Bazley's bounds for two particles in a three-dimensional trap, with van der Waals repulsion

Two particles in ℝ³ have H = ½(p₁² + p₂² + r₁² + r₂²) + V in oscillator units, with V = 50/r⁶ at distance r. E is the lowest level with relative angular momentum 1 (as for polarized fermions) and an unexcited centre of mass.

Bounds are rounded outwards (lower ones down, upper ones up). Gaps come from the printed numbers.

Write the state as f(r) times the free r exp(−r²/4). On f, H = 4 + K + V, and means ⟨…⟩ have the weight r⁴ exp(−r²/2). Here Krᵏ = k rᵏ − k(k + 3) rᵏ⁻², so Kr² = −10 + 2r². ⟨Krᵏ⟩ = 0 gives ⟨r²⟩ = 5, ⟨r⁴⟩ = 35, ⟨r⁶⟩ = 315, ⟨r⁸⟩ = 3465 and ⟨r¹⁰⟩ = 45045.

K has eigenfunctions f₀ = 1 and f₁ = 1 − (1/5)r², at 0 and 2, and ⟨f₁²⟩ = ⟨1 − (2/5)r² + (1/25)r⁴⟩ = 1 − 2 + 7/5 = 2/5. If P projects on the first n, Schwarz's inequality gives Bazley's V ≥ P(PV⁻¹P)⁻¹P. K plus this smaller operator is an n × n matrix with all other levels untouched, so its levels are lower bounds. V⁻¹ = r⁶/50 needs
⟨f₀|r⁶|f₀⟩ = ⟨r⁶⟩ = 315
⟨f₀|r⁶|f₁⟩ = ⟨r⁶ − (1/5)r⁸⟩ = 315 − 693 = −378
⟨f₁|r⁶|f₁⟩ = ⟨r⁶ − (2/5)r⁸ + (1/25)r¹⁰⟩ = 315 − 1386 + 9009/5 = 3654/5.
Normalized, V⁻¹ ≈ [[6.300, −11.95], [−11.95, 36.54]], which is inverted before rounding.
n = 1 gives the level 50/315 ≈ 0.159 < 2, so E − 4 ≥ 0.158.
For n = 2, inverting and adding K gives [[0.4185, 0.1369], [0.1369, 2.0722]], with lowest eigenvalue 1.24535 − √(0.82685² + 0.1369²) ≈ 0.407 < 4, so E − 4 ≥ 0.407.

Against the weight's r⁴, ⟨r⁻⁶⟩ diverges, so first-order theory gives no upper bound. Here are the bounds on E − 4, with gaps relative to V's shift of this level, about 0.899.
n | lower | below the final upper bound
1 | 0.158 | 82%
2 | 0.407 | 55%
4 | 0.786 | 13%
8 | 0.888 | 1.3%
16 | 0.8938 | 0.61%
32 | 0.89910 | 0.022%
Inner projections and Rayleigh–Ritz on 24 powers of r, odd ones included and the trial ones starting at r (0.23 s), give 0.899281 ≤ E − 4 ≤ 0.899294. Altogether 4.899281 ≤ E ≤ 4.899294.